Bounds on BeH₆⁸⁺ (line, R = 1.5 bohr) carried over from other molecules

Two electrons move in the continuum around fixed nuclei: Be, H(1), H(2), H(3), H(4), H(5) and H(6) lie on a line in that order, with spacing R, where R = 1.5. In atomic units Ĥ = h₁ + h₂ + 1/r₁₂, with h = −∇²/2 − 4/r_Be − 1/r_H(1) − 1/r_H(2) − 1/r_H(3) − 1/r_H(4) − 1/r_H(5) − 1/r_H(6). Energies omit the nuclear repulsion, 5·1/1.5 + 4/1.5 + 4·1/3 + 4/3 + 3·1/4.5 + 4/4.5 + 2·1/6 + 4/6 + 1/7.5 + 4/7.5 + 4/9 ≈ 12.333. The point group is C∞v, of whose rotations about the z axis only multiples of 45° are used to sort the states. How well do certified results for other charges and sizes bound the energy E of its lowest singlet and triplet, with no new integral?

Bounds are rounded outwards (lower ones down, upper ones up), with L/κ and its weighted sum rounded down and the cost of missing charge up. Percentages come from the printed numbers.

Let another molecule have the certified lower bound L, and fit on some of these centres when enlarged κ times. Scaling gives κT − ΣZ/r + 1/r₁₂ ≥ L/κ with its charges Z, where T is the kinetic energy. From a library of solved molecules of comparable charge and size, a linear program picks some, with weights w that use no more repulsion than Ĥ has (Σw ≤ 1), and leave a share t = 1 − Σwκ ≥ 0 of T. If charges totalling z are missing once w is rounded down, they and tT are bounded like a hydrogenic atom, which costs z²/t for singlets and 5z²/(8t) for triplets. Then E is at least Σ wL/κ less that cost. Each row names a molecule, its charges and the centres that it is put on, and κ is the first two centres' distance here over that in the molecule (rounded up if irrational).

singlets of diatomics | L | κ | Z at Be | Z at H(1) | Z at H(2) | Z at H(3) | Z at H(4) | Z at H(5) | Z at H(6) | L/κ | w
BLi⁶⁺ (5, 3) on Be, H(1) | −24.434 | 1.5/2.5 = 0.6 | 5 | 3 | 0 | 0 | 0 | 0 | 0 | −40.724 | 1/3
BLi⁶⁺ (5, 3) on Be, H(2) | −24.434 | 3/2.5 = 1.2 | 5 | 0 | 3 | 0 | 0 | 0 | 0 | −20.362 | 7/24
NH⁶⁺ (7, 1) on Be, H(2) | −45.582 | 3/2.5 = 1.2 | 7 | 0 | 1 | 0 | 0 | 0 | 0 | −37.985 | 0.125
O₂¹⁴⁺ (8, 8) on H(3), H(4) | −76.025 | 1.5/1.25 = 1.2 | 0 | 0 | 0 | 8 | 8 | 0 | 0 | −63.355 | 0.125
O₂¹⁴⁺ (8, 8) on H(5), H(6) | −76.025 | 1.5/1.25 = 1.2 | 0 | 0 | 0 | 0 | 0 | 8 | 8 | −63.355 | 0.125
weighted sum |  | 1 | 4 | 1 | 1 | 1 | 1 | 1 | 1 | −40.1005 | 1

No charge is missing, so E ≥ −40.1005.

singlets of up to four centres | L | κ | Z at Be | Z at H(1) | Z at H(2) | Z at H(3) | Z at H(4) | Z at H(5) | Z at H(6) | L/κ | w
B₃¹³⁺ (5, 5, 5) on H(4), H(5), H(6) | −42.865 | 1.5/1 = 1.5 | 0 | 0 | 0 | 0 | 5 | 5 | 5 | −28.577 | 0.2
CHeH⁷⁺ (6, 1, 2) on Be, H(1), H(2) | −35.076 | 1.5/1.5 = 1 | 6 | 1 | 2 | 0 | 0 | 0 | 0 | −35.076 | 0.01
LiHeH₂⁵⁺ (3, 1, 1, 2) on Be, H(1), H(2), H(3) | −9.020 | 1.5/2.5 = 0.6 | 3 | 1 | 1 | 2 | 0 | 0 | 0 | −15.034 | 0.243
LiHeH₂⁵⁺ (3, 1, 2, 1) on Be, H(1), H(2), H(3) | −9.155 | 1.5/2.5 = 0.6 | 3 | 1 | 2 | 1 | 0 | 0 | 0 | −15.259 | 0.223
BeH₃⁵⁺ (4, 1, 1, 1) on Be, H(1), H(2), H(3) | −15.124 | 1.5/2.5 = 0.6 | 4 | 1 | 1 | 1 | 0 | 0 | 0 | −25.207 | 0.289
FN¹⁴⁺ (9, 7) on Be, H(1) | −89.577 | 1.5/1 = 1.5 | 9 | 7 | 0 | 0 | 0 | 0 | 0 | −59.718 | 0.033
weighted sum |  | 0.8125 | 2.911 | 0.996 | 0.998 | 0.998 | 1 | 1 | 1 | −22.3777 | 0.998

With z = 1.089 + 0.004 + 0.002 + 0.002 and t = 0.1875, E ≥ −22.3777 − 6.4182 = −28.7959.

singlets of up to seven centres | L | κ | Z at Be | Z at H(1) | Z at H(2) | Z at H(3) | Z at H(4) | Z at H(5) | Z at H(6) | L/κ | w
B₃¹³⁺ (5, 5, 5) on H(4), H(5), H(6) | −42.865 | 1.5/1 = 1.5 | 0 | 0 | 0 | 0 | 5 | 5 | 5 | −28.577 | 0.127
LiHeH₂⁵⁺ (3, 1, 1, 2) on Be, H(1), H(2), H(3) | −9.020 | 1.5/2.5 = 0.6 | 3 | 1 | 1 | 2 | 0 | 0 | 0 | −15.034 | 0.145
LiHeH₂⁵⁺ (3, 1, 2, 1) on Be, H(1), H(2), H(3) | −9.155 | 1.5/2.5 = 0.6 | 3 | 1 | 2 | 1 | 0 | 0 | 0 | −15.259 | 0.145
BeH₃⁵⁺ (4, 1, 1, 1) on Be, H(1), H(2), H(3) | −15.124 | 1.5/2.5 = 0.6 | 4 | 1 | 1 | 1 | 0 | 0 | 0 | −25.207 | 0.2
LiH₆⁷⁺ (3, 1, 1, 1, 1, 1, 1) on Be, H(1), H(2), H(3), H(4), H(5), H(6) | −10.603 | 1.5/1.5 = 1 | 3 | 1 | 1 | 1 | 1 | 1 | 1 | −10.603 | 0.363
O₂¹⁴⁺ (8, 8) on Be, H(1) | −76.025 | 1.5/1.25 = 1.2 | 8 | 8 | 0 | 0 | 0 | 0 | 0 | −63.355 | 0.018
weighted sum |  | 0.8691 | 2.903 | 0.997 | 0.998 | 0.998 | 0.998 | 0.998 | 0.998 | −18.0525 | 0.998

With z = 1.097 + 0.003 + 0.002 + 0.002 + 0.002 + 0.002 + 0.002 and t = 0.1309, E ≥ −18.0525 − 9.4126 = −27.4651. From above, the library's best singlet trial function for this shape, that of LiH₆⁷⁺ (3, 1, 1, 1, 1, 1, 1) on Be, H(1), H(2), H(3), H(4), H(5), H(6), with κ = 1, has T ≤ 7.127, 1/r₁₂ ≤ 1.529 and Σ1/r ≥ 5.282 at Be, 1.431 at H(1), 0.691 at H(2), 0.454 at H(3), 0.338 at H(4), 0.269 at H(5) and 0.224 at H(6), so E ≤ 7.127 + (1.529 − 4·5.282 − 1.431 − 0.691 − 0.454 − 0.338 − 0.269 − 0.224) ≤ −15.879.

triplets of diatomics | L | κ | Z at Be | Z at H(1) | Z at H(2) | Z at H(3) | Z at H(4) | Z at H(5) | Z at H(6) | L/κ | w
NeB¹³⁺ (10, 5) on Be, H(1) | −76.907 | 1.5/1 = 1.5 | 10 | 5 | 0 | 0 | 0 | 0 | 0 | −51.272 | 0.057
BHe⁵⁺ (5, 2) on Be, H(1) | −17.010 | 1.5/2.5 = 0.6 | 5 | 2 | 0 | 0 | 0 | 0 | 0 | −28.350 | 0.355
BLi⁶⁺ (5, 3) on Be, H(2) | −19.815 | 3/2.5 = 1.2 | 5 | 0 | 3 | 0 | 0 | 0 | 0 | −16.513 | 0.322
C₂¹⁰⁺ (6, 6) on H(5), H(6) | −43.352 | 1.5/1.5 = 1 | 0 | 0 | 0 | 0 | 0 | 6 | 6 | −43.352 | 0.038
N₂¹²⁺ (7, 7) on Be, H(2) | −57.681 | 3/1.5 = 2 | 7 | 0 | 7 | 0 | 0 | 0 | 0 | −28.841 | 0.004
O₂¹⁴⁺ (8, 8) on H(3), H(4) | −76.024 | 1.5/1.25 = 1.2 | 0 | 0 | 0 | 8 | 8 | 0 | 0 | −63.354 | 0.125
O₂¹⁴⁺ (8, 8) on H(5), H(6) | −76.024 | 1.5/1.25 = 1.2 | 0 | 0 | 0 | 0 | 0 | 8 | 8 | −63.354 | 0.096
weighted sum |  | 0.9961 | 3.983 | 0.995 | 0.994 | 1 | 1 | 0.996 | 0.996 | −34.0680 | 0.997

With z = 0.017 + 0.005 + 0.006 + 0.004 + 0.004 and t = 0.0039, E ≥ −34.0680 − 0.2077 = −34.2757.

triplets of up to six centres | L | κ | Z at Be | Z at H(1) | Z at H(2) | Z at H(3) | Z at H(4) | Z at H(5) | Z at H(6) | L/κ | w
B₃¹³⁺ (5, 5, 5) on Be, H(1), H(2) | −41.816 | 1.5/1 = 1.5 | 5 | 5 | 5 | 0 | 0 | 0 | 0 | −27.878 | 0.023
B₃¹³⁺ (5, 5, 5) on H(4), H(5), H(6) | −41.816 | 1.5/1 = 1.5 | 0 | 0 | 0 | 0 | 5 | 5 | 5 | −27.878 | 0.176
LiHeH₂⁵⁺ (3, 1, 1, 2) on Be, H(2), H(4), H(6) | −8.246 | 3/2.5 = 1.2 | 3 | 0 | 1 | 0 | 1 | 0 | 2 | −6.872 | 0.023
LiHe₂H⁶⁺ (3, 1, 2, 2) on Be, H(1), H(2), H(3) | −9.888 | 1.5/2 = 0.75 | 3 | 1 | 2 | 2 | 0 | 0 | 0 | −13.184 | 0.07
LiHe₂H⁶⁺ (3, 2, 1, 2) on Be, H(1), H(2), H(3) | −10.073 | 1.5/2 = 0.75 | 3 | 2 | 1 | 2 | 0 | 0 | 0 | −13.431 | 0.093
LiHe₂H⁶⁺ (3, 2, 1, 2) on H(6), H(5), H(4), H(3) | −10.073 | 1.5/2 = 0.75 | 0 | 0 | 0 | 2 | 1 | 2 | 3 | −13.431 | 0.023
BH₃⁶⁺ (5, 1, 1, 1) on Be, H(1), H(2), H(3) | −16.887 | 1.5/2 = 0.75 | 5 | 1 | 1 | 1 | 0 | 0 | 0 | −22.516 | 0.552
He₆¹⁰⁺ (2, 2, 2, 2, 2, 2) on Be, H(1), H(2), H(3), H(4), H(5) | −14.403 | 1.5/1.25 = 1.2 | 2 | 2 | 2 | 2 | 2 | 2 | 0 | −12.003 | 0.035
weighted sum |  | 0.9216 | 3.503 | 0.993 | 0.993 | 0.994 | 0.996 | 0.996 | 0.995 | −21.0356 | 0.995

With z = 0.497 + 0.007 + 0.007 + 0.006 + 0.004 + 0.004 + 0.005 and t = 0.0784, E ≥ −21.0356 − 2.2394 = −23.2750.

triplets of up to seven centres | L | κ | Z at Be | Z at H(1) | Z at H(2) | Z at H(3) | Z at H(4) | Z at H(5) | Z at H(6) | L/κ | w
B₃¹³⁺ (5, 5, 5) on Be, H(1), H(2) | −41.816 | 1.5/1 = 1.5 | 5 | 5 | 5 | 0 | 0 | 0 | 0 | −27.878 | 0.029
B₃¹³⁺ (5, 5, 5) on H(4), H(5), H(6) | −41.816 | 1.5/1 = 1.5 | 0 | 0 | 0 | 0 | 5 | 5 | 5 | −27.878 | 0.119
LiHeH₂⁵⁺ (3, 1, 1, 2) on Be, H(1), H(2), H(3) | −8.246 | 1.5/2.5 = 0.6 | 3 | 1 | 1 | 2 | 0 | 0 | 0 | −13.744 | 0.149
BeH₃⁵⁺ (4, 1, 1, 1) on Be, H(1), H(2), H(3) | −11.106 | 1.5/2.5 = 0.6 | 4 | 1 | 1 | 1 | 0 | 0 | 0 | −18.510 | 0.298
LiH₆⁷⁺ (3, 1, 1, 1, 1, 1, 1) on Be, H(1), H(2), H(3), H(4), H(5), H(6) | −9.434 | 1.5/1.5 = 1 | 3 | 1 | 1 | 1 | 1 | 1 | 1 | −9.434 | 0.402
weighted sum |  | 0.8922 | 2.99 | 0.994 | 0.994 | 0.998 | 0.997 | 0.997 | 0.997 | −15.4823 | 0.997

With z = 1.01 + 0.006 + 0.006 + 0.002 + 0.003 + 0.003 + 0.003 and t = 0.1078, E ≥ −15.4823 − 6.1868 = −21.6691. From above, the library's best triplet trial function for this shape, that of LiH₆⁷⁺ (3, 1, 1, 1, 1, 1, 1) on Be, H(1), H(2), H(3), H(4), H(5), H(6), with κ = 1, has T ≤ 5.310, 1/r₁₂ ≤ 0.338 and Σ1/r ≥ 3.332 at Be, 1.368 at H(1), 1.302 at H(2), 1.036 at H(3), 0.655 at H(4), 0.415 at H(5) and 0.302 at H(6), so E ≤ 5.310 + (0.338 − 4·3.332 − 1.368 − 1.302 − 1.036 − 0.655 − 0.415 − 0.302) ≤ −12.758.

Solving this system directly shows the losses. In brackets is each bound's distance from the direct upper bound, relative to the ionization energy (the ion's ground energy, from a separate trial function, less this level's upper bound: −9.638 + 16.935 = 7.297 for ¹Σ⁺, −9.638 + 13.401 = 3.763 for ³Σ⁺):

spin | direct enclosure | direct, without electron repulsion | carried lower bounds | carried upper bound
singlet | [−16.9356889, −16.9356731] | −19.290 (32%) | −40.1005 (317%), −28.7959 (163%), −27.4651 (144%) | −15.879 (14%)
triplet | [−13.40320, −13.40182] | −14.072 (18%) | −34.2757 (555%), −23.2750 (262%), −21.6691 (220%) | −12.758 (17%)